Bounds on the magnetization curve of the spin-1/2 Heisenberg antiferromagnet on the stacked deltoidal trihexagonal lattice, J = (1, 1, 1, 1, 1)

Spins 1/2 sit on the infinite stacked deltoidal trihexagonal lattice (identical layers directly above each other). Its 3D cell has six sites (A, B1 to B3, C1, C2), and B1(−1,1,0) is B1 shifted by (−1,1,0) cells. Each cell's 18 bonds form five symmetry classes:
class 1, J₁ = 1: A–B1, A–B1(−1,1,0), A–B2, A–B2(−1,0,0), A–B3, A–B3(0,1,0) (in a layer, making sheets)
class 2, J₂ = 1: B1–C1, B1–C2, B2–C1(0,1,0), B2–C2, B3–C1, B3–C2(−1,0,0) (in a layer, making sheets)
class 3, J₃ = 1: B1–B1(0,0,1), B2–B2(0,0,1), B3–B3(0,0,1) (between layers, making chains)
class 4, J₄ = 1: A–A(0,0,1) (between layers, making chains)
class 5, J₅ = 1: C1–C1(0,0,1), C2–C2(0,0,1) (between layers, making chains)
H = Σ J Sᵢ·Sⱼ − h Σ Sᶻᵢ counts each bond once, with ħ = 1. Bound the ground-state energy per site e at every h ≥ 0, and the field h* at which all spins become polarized.

Decimal bounds and ranges are rounded outwards (lower ends down, upper ends up). Gaps come from the rounded bounds.

Let c₁, c₂, c₃, c₄, c₅ be the mean of ⟨S·S⟩ over each class, and m that of ⟨Sᶻ⟩, which by site letter is m = (1/6)m(A) + (1/2)m(B) + (1/3)m(C). Then e = c₁ + c₂ + (1/2)c₃ + (1/6)c₄ + (1/3)c₅ − hm. A piece with total spin T has Tᶻ ≤ T, so any rising line under its levels, plotted against T, is an operator inequality in Tᶻ. Averaged over the piece's symmetry copies, it holds for these means in any state. S₁, S₂, … are a piece's spins as listed, and a sum of spins shares its letter with its quantum number.

The bond A–B1 has levels −3/4, 1/4 at T = 0, 1, so c₁ ≥ max[−3/4, m(A) + m(B) − 3/4].
The bond B1–C1 likewise gives c₂ ≥ max[−3/4, m(B) + m(C) − 3/4].
The bond B1–B1(0,0,1) likewise gives c₃ ≥ max[−3/4, 2m(B) − 3/4].
The bond A–A(0,0,1) likewise gives c₄ ≥ max[−3/4, 2m(A) − 3/4].
The bond C1–C1(0,0,1) likewise gives c₅ ≥ max[−3/4, 2m(C) − 3/4].
(a) On the six-arm star {B1, A, C1, C2, B1(0,0,1), B1(0,0,−1), A(1,−1,0)}, K = S₂+…+S₇ and T = S₁+K give S₁·K = (1/2)T(T+1) − (1/2)K(K+1) − 3/8. Its lowest level for each T is −1, −3/2, −2, 3/2 at T = 1/2, 3/2, 5/2, 7/2, and Tᶻ averages to 2m(A) + 3m(B) + 2m(C). So
  2c₁ + 2c₂ + 2c₃ ≥ max[−2, 7m(A) + (21/2)m(B) + 7m(C) − 43/4].
(b) On the eight-arm star {A, B1, B2, B3, A(0,0,1), A(0,0,−1), B2(−1,0,0), B3(0,1,0), B1(−1,1,0)}, K = S₂+…+S₉ and T = S₁+K give S₁·K = (1/2)T(T+1) − (1/2)K(K+1) − 3/8. Its lowest level for each T is −1, −3/2, −2, −5/2, 2 at T = 1/2, 3/2, 5/2, 7/2, 9/2, and Tᶻ averages to 3m(A) + 6m(B). So
  6c₁ + 2c₄ ≥ max[−5/2, (27/2)m(A) + 27m(B) − 73/4].
(c) On the five-arm star {C1, B1, B3, B2(0,−1,0), C1(0,0,1), C1(0,0,−1)}, K = S₂+…+S₆ and T = S₁+K give S₁·K = (1/2)T(T+1) − (1/2)K(K+1) − 3/8. Its lowest level for each T is −3/4, −5/4, −7/4, 5/4 at T = 0, 1, 2, 3, and Tᶻ averages to 3m(B) + 3m(C). So
  3c₂ + 2c₅ ≥ max[−7/4, 9m(B) + 9m(C) − 31/4].

Minimizing e under these, with c₁ ≤ 1/4, c₂ ≤ 1/4, c₃ ≤ 1/4, c₄ ≤ 1/4, c₅ ≤ 1/4, |m(A)| ≤ 1/2, |m(B)| ≤ 1/2 and |m(C)| ≤ 1/2, gives a broken line:
h | optimal c₁, c₂, c₃, c₄, c₅ | optimal m(A), m(B), m(C) | e ≥
0 to 52/11 | −33/104, −9/26, −35/104, −31/104, −37/104 | 47/208, 43/208, 41/208 | −1 − (43/208)h
52/11 to 11/2 | −6/17, −9/68, −35/68, −13/68, 1/4 | 19/68, 2/17, 1/2 | −47/68 − (37/136)h
11/2 to 8 | −1/5, 1/4, 1/4, −13/20, 1/4 | 1/20, 1/2, 1/2 | 3/20 − (17/40)h
above 8 | 1/4, 1/4, 1/4, 1/4, 1/4 | 1/2, 1/2, 1/2 | 3/4 − (1/2)h
As e is concave in h, and its slope is at least −1/2, only the corners need proof, each by a positive combination of the inequalities:
  h = 0: e = (1/2)(c₁ + c₂ + c₃) + (1/6)(3c₁ + c₄) + (1/6)(3c₂ + 2c₅) ≥ −1/2 − 5/24 − 7/24 = −1
  h = 52/11: e = (7/11)(c₁ − m(A) − m(B)) + (10/11)(c₂ − m(B) − m(C)) + (9/22)(c₃ − 2m(B)) + (5/66)(c₄ − 2m(A)) + (1/3)(c₅ − 2m(C)) + (1/11)(c₁ + c₂ + c₃) + (1/11)(3c₁ + c₄) ≥ −21/44 − 15/22 − 27/88 − 5/88 − 1/4 − 1/11 − 5/44 = −87/44
  h = 11/2: e = (1/6)(−m(C)) + (3/4)(c₁ − m(A) − m(B)) + (c₂ − m(B) − m(C)) + (1/2)(c₃ − 2m(B)) + (1/12)(c₄ − 2m(A)) + (1/3)(c₅ − 2m(C)) + (1/12)(3c₁ + c₄) ≥ −1/12 − 9/16 − 3/4 − 3/8 − 1/16 − 1/4 − 5/48 = −35/16
  h = 8: e = (−m(B)) + (−m(C)) + (c₁ − m(A) − m(B)) + (c₂ − m(B) − m(C)) + (1/2)(c₃ − 2m(B)) + (1/6)(c₄ − 2m(A)) + (1/3)(c₅ − 2m(C)) ≥ −1/2 − 1/2 − 3/4 − 3/4 − 3/8 − 1/8 − 1/4 = −13/4

Trial states give upper bounds. In the cone state the spins have azimuth 0° at A, 180° at B1, 180° at B2, 180° at B3, 0° at C1, 0° at C2, advancing by 0°, 0° and 180° per cell along the axes, and one polar angle θ. So e ≤ −(3/4) sin²θ + (3/4) cos²θ − (1/2)h cos θ, which is least at cos θ = (1/6)h, up to 1.
State 1 has all spins up: c₁ = 1/4, c₂ = 1/4, c₃ = 1/4, c₄ = 1/4, c₅ = 1/4 and m = 1/2, so e ≤ 3/4 − (1/2)h.

The pieces are added one at a time below. Gaps are relative to 0.750, the size of the trial energy at h = 0. The last column is what the inequalities allow once e is at most the trial energy, before that is rounded.
h | e ≥ from bonds | with (a) | with (b) | with (c) | e ≤ | gap | m over its saturated value
0 | −2.250 | −1.500 | −1.334 | −1.000 | −0.750 (cone) | 33% | ≤ 0.52
2 | −2.250 | −1.695 | −1.530 | −1.414 | −0.916 (cone) | 66% | ≤ 0.73
4 | −2.250 | −1.973 | −1.858 | −1.827 | −1.416 (cone) | 55% | 0.20 to 0.92
6 | −2.417 | −2.417 | −2.400 | −2.400 | −2.250 (state 1) | 20% | 0.42 to 1.00

Above h = 8 the lower bound equals the polarized state's energy, so h* ≤ 8. The cone is lower than that state up to h = 6. Small tilts εu, with u = 4, −2, −2, −2, 1, 1 on A, B1, B2, B3, C1, C2 and reversed with each step along the third axis, do better. As Σ(uᵢ − uⱼ)² is 216, 54, 48, 64 and 8 by class, they change a cell's energy by ε²/2 times hΣSᵢuᵢ² − ΣJSᵢSⱼ(uᵢ − uⱼ)² = 15h − 195/2, which is negative for h < 13/2. So 6.500 ≤ h* ≤ 8.000.